Relaxation rate of a birth–death process with stimulated and spontaneous emission

A count n = 0, 1, 2, … rises by one at rate b(n) = 2(n + 1) (stimulated and spontaneous emission) and falls by one at rate d(n) = 0.2n(n + 4) + 3 min(n, 4) (recombination with an excess partner + service). Bound the generator's gap Δ, with no cut-off on n.

Bounds are rounded outwards (lower ones down, upper ones up), and the constant B in Hardy's inequality is rounded up. Percentages come from the printed bounds.

For any observable f, the differences f(n+1) − f(n) decay under a tridiagonal matrix whose row n is −d(n), a(n) = b(n) + d(n+1), −b(n+1). Constants drop out, so its lowest level is Δ. A positive trial vector with successive ratios v(n) gives Chen's Barta-type bound Δ ≥ inf κ(n), κ = a(n) − d(n)/v(n−1) − b(n+1)v(n).
With v = 1, κ = 0.4n − 1 for n ≥ 4, and runs 2, 2.4, 2.8, 3.2, 0.6, 1, 1.4, …. Its least value is at n = 4, so Δ ≥ 3/5.
With v = 7/6, κ = (3n² + 19n + 5)/105 for n ≥ 4, and runs 4/3, 69/35, 8/3, 3.42, 43/35, 5/3, 2.16, …. Its least value is at n = 4, so Δ ≥ 43/35.

From π(n+1)/π(n) = b(n)/d(n+1), the equilibrium π runs 0.516, 0.258, 0.123, 0.056, 0.024, 0.012, 0.0058, 0.0030, …, with median 0. Hardy's inequality gives Δ ≥ 1/(4B), where B is the largest product of a tail's probability and the resistance Σ1/(πb) between it and the median. From the unrounded π, the largest is 0.4842 × 0.9693 for n ≥ 1. So Δ ≥ 1/(4 × 0.47) ≥ 0.531.

To force κ ≥ x, take p(n) = b(n+1)v(n) from the pivots p(n) = a(n) − x − b(n)d(n)/p(n−1):
n | b | d | a | p at x = 2.22, rounded down | at 2.23, up
0 | 2 | 0 | 6 | 3.78 | 3.77
1 | 4 | 4 | 12.4 | 5.947 | 5.926
2 | 6 | 8.4 | 19.2 | 8.505 | 8.466
3 | 8 | 13.2 | 26.4 | 11.76 | 11.7
4 | 10 | 18.4 | 31 | 13.13 | 13.05
5 | 12 | 21 | 36 | 14.58 | 14.46
6 | 14 | 24 | 41.4 | 16.13 | 15.94
7 | 16 | 27.4 | 47.2 | 17.8 | 17.47
8 | 18 | 31.2 | 53.4 | 19.62 | 19.03
9 | 20 | 35.4 | 60 | 21.69 | 20.57
10 | 22 | 40 | 67 | 24.2 | 21.99
11 | 24 | 45 | 74.4 | – | 23.06
12 | 26 | 50.4 | 82.2 | – | 23.15
13 | 28 | 56.2 | 90.4 | – | 20.2
14 | 30 | 62.4 | 99 | – | 4.097
15 | 32 | 69 | 108 | – | −433.1
As p(10) ≥ b(11), continue with v = 1. Then κ(11 + j) − 2.22 ≥ 0.4j + 1.18 ≥ 0, so Δ ≥ 2.22. The pivot −433.1 shows that a finite block has a level at or below 2.23, so Δ ≤ 2.23.

The same two tests, with x optimized:
pivots kept | tail v | Δ ≥ | Δ ≤ | width over the best upper bound | seconds
3 | 5/4 | 1.27 | 3.31 | 92% | 0.03
6 | 8/7 | 2.11 | 2.55 | 20% | 0.02
9 | 1 | 2.216 | 2.312 | 4.3% | 0.02
11 | 1 | 2.2223 | 2.256 | 1.5% | 0.03
14 | 1 | 2.22624 | 2.2308 | 0.20% | 0.02
17 | 1 | 2.22679 | 2.22718 | 0.018% | 0.03
20 | 1 | 2.22683 | 2.22686 | 0.0013% | 0.03

So 2.22683 ≤ Δ ≤ 2.22686, a width of 0.0013% of the upper bound. Hardy reaches 24% of that bound, and v = 7/6 reaches 55%. The test function n has ⟨b⟩/Var n ≈ 3.82/1.70, about 1.01 times that bound (uncertified).